The hyperfine ground state of an organic radical with 16 nuclei

A spin 1/2, S₁, has H = Σ A S₁·I (model values, MHz) with 4 × ¹H (I = 1/2, A = 4), 3 × ²H (I = 1, A = 2), 2 × ²H (I = 1, A = 1), 1 × ¹³C (I = 1/2, A = −3) and 6 × ¹H (I = 1/2, A = −8). Bound the lowest energy E₀.

Bounds are rounded outwards (lower ones down, upper ones up), term by term in the sums for δ. Errors come from the printed bounds.

E₀ is at least the sum of the minima of H's parts, and for spins a ≤ b a dot product lies between −a(b+1) and ab. Nucleus by nucleus, E₀ ≥ −4×4×(1/2)×(1/2 + 1) − 3×2×(1/2)×(1 + 1) − 2×1×(1/2)×(1 + 1) − 3×(1/2)×(1/2) − 6×8×(1/2)×(1/2) = −32.75.

Call the groups' total spins S₂ to S₆. A star of bonds has no sign problem, so by Perron–Frobenius the ground state has each at its largest size, K = 4×1/2 = 2 for S₂, 3×1 = 3 for S₃, 2×1 = 2 for S₄, 1/2 for S₅ and 6×1/2 = 3 for S₆. Lieb–Mattis gives its total spin, S = |2 + 3 + 2 − 1/2 − 3 − 1/2| = 3. The collinear state gives E₀ ≤ −(1/2)×(4×2 + 2×3 + 1×2 + 3×1/2 + 8×3) = −20.75, and group by group E₀ ≥ −4×(1/2)×(2 + 1) − 2×(1/2)×(3 + 1) − 1×(1/2)×(2 + 1) − 3×(1/2)×(1/2) − 8×(1/2)×3 = −24.25.

Slice the couplings into nested layers, each with one coupling to a sum of spins S(…):
  2 S₁·S₂ ≥ −2×(1/2)×(2 + 1) = −3
  S₁·S(2,3) ≥ −1×(1/2)×(5 + 1) = −3
  S₁·S(2,3,4) ≥ −1×(1/2)×(7 + 1) = −4
  −3 S₁·S₅ ≥ −3×(1/2)×(1/2) = −0.75
  −8 S₁·S₆ ≥ −8×(1/2)×3 = −12
So E₀ ≥ −22.75.

The negative couplings give at least −12.75, and the positive ones can be treated better. For spin 1/2 and A > 0 the ground state has every group up and the central spin down, mixed with single flip-flops. Its energy is −ΣAK/2 − δ, where the secular equation reads δ = Σ A²K/(2ΣAK + 2δ − A). Here 2ΣAK = 32 and A²K = 4²×2 = 32, 2²×3 = 12, 1²×2 = 2. The right side falls with δ, so upper and lower bounds alternate, starting from half the largest A:
  δ ≤ 2 gives δ ≥ 32/32 + 12/34 + 2/35 ≥ 1 + 0.352 + 0.057 = 1.409
  δ ≥ 1.409 gives δ ≤ 32/30.818 + 12/32.818 + 2/33.818 ≤ 1.039 + 0.366 + 0.06 = 1.465
  δ ≤ 1.465 gives δ ≥ 32/30.93 + 12/32.93 + 2/33.93 ≥ 1.0345 + 0.3644 + 0.0589 = 1.4578
  δ ≥ 1.4578 gives δ ≤ 32/30.9156 + 12/32.9156 + 2/33.9156 ≤ 1.0351 + 0.3646 + 0.059 = 1.4587
So E₀ ≥ −12.75 − (32/4 + 1.4587) = −22.2087.

From above, couple spins of sizes a and b to c (a ⊗ b → c), step by step. In a coupled state Sᵢ acts as gᵢS(X) (projection theorem), with g = 1 at first. Joining X to Y adds the energy G times the product S(X)·S(Y), where G = Σ A gᵢgⱼ over the bonds between them:
  Align S(1,5,6) to 4: g = 1/8 for spin 1/2 and 3/4 for spin 3, inner bonds −3×0.25 − 8×1.5 = −12.75.
  Align S(2,3,4) to 7: g = 2/7 for spin 2 and 3/7 for spin 3.
  S(1,5,6) with S(2,3,4), 4 ⊗ 7 → 3: product (12 − 20 − 56)/2 = −32, G = 4×(1/8)×(2/7) + 2×(1/8)×(3/7) + 1×(1/8)×(2/7) = 2/7, energy −64/7.
So E₀ ≤ −12.75 − 64/7 = −613/28, with S = 3.

Diagonalizing 389 states certifies −22.081 ≤ E₀ ≤ −22.080 MHz. Measured from the upper end, and relative to the 1.33 that it gains below the collinear state, the errors are 802% for nuclei, 163% for groups, 50% for layers, 9.7% for δ and 14% for the coupled state. At total Sᶻ = 3, ⟨Sᶻ⟩ ≈ −0.358 for S₁, 1.534 for S₂, 2.535 for S₃, 1.845 for S₄, −0.369 for S₅ and −2.187 for S₆.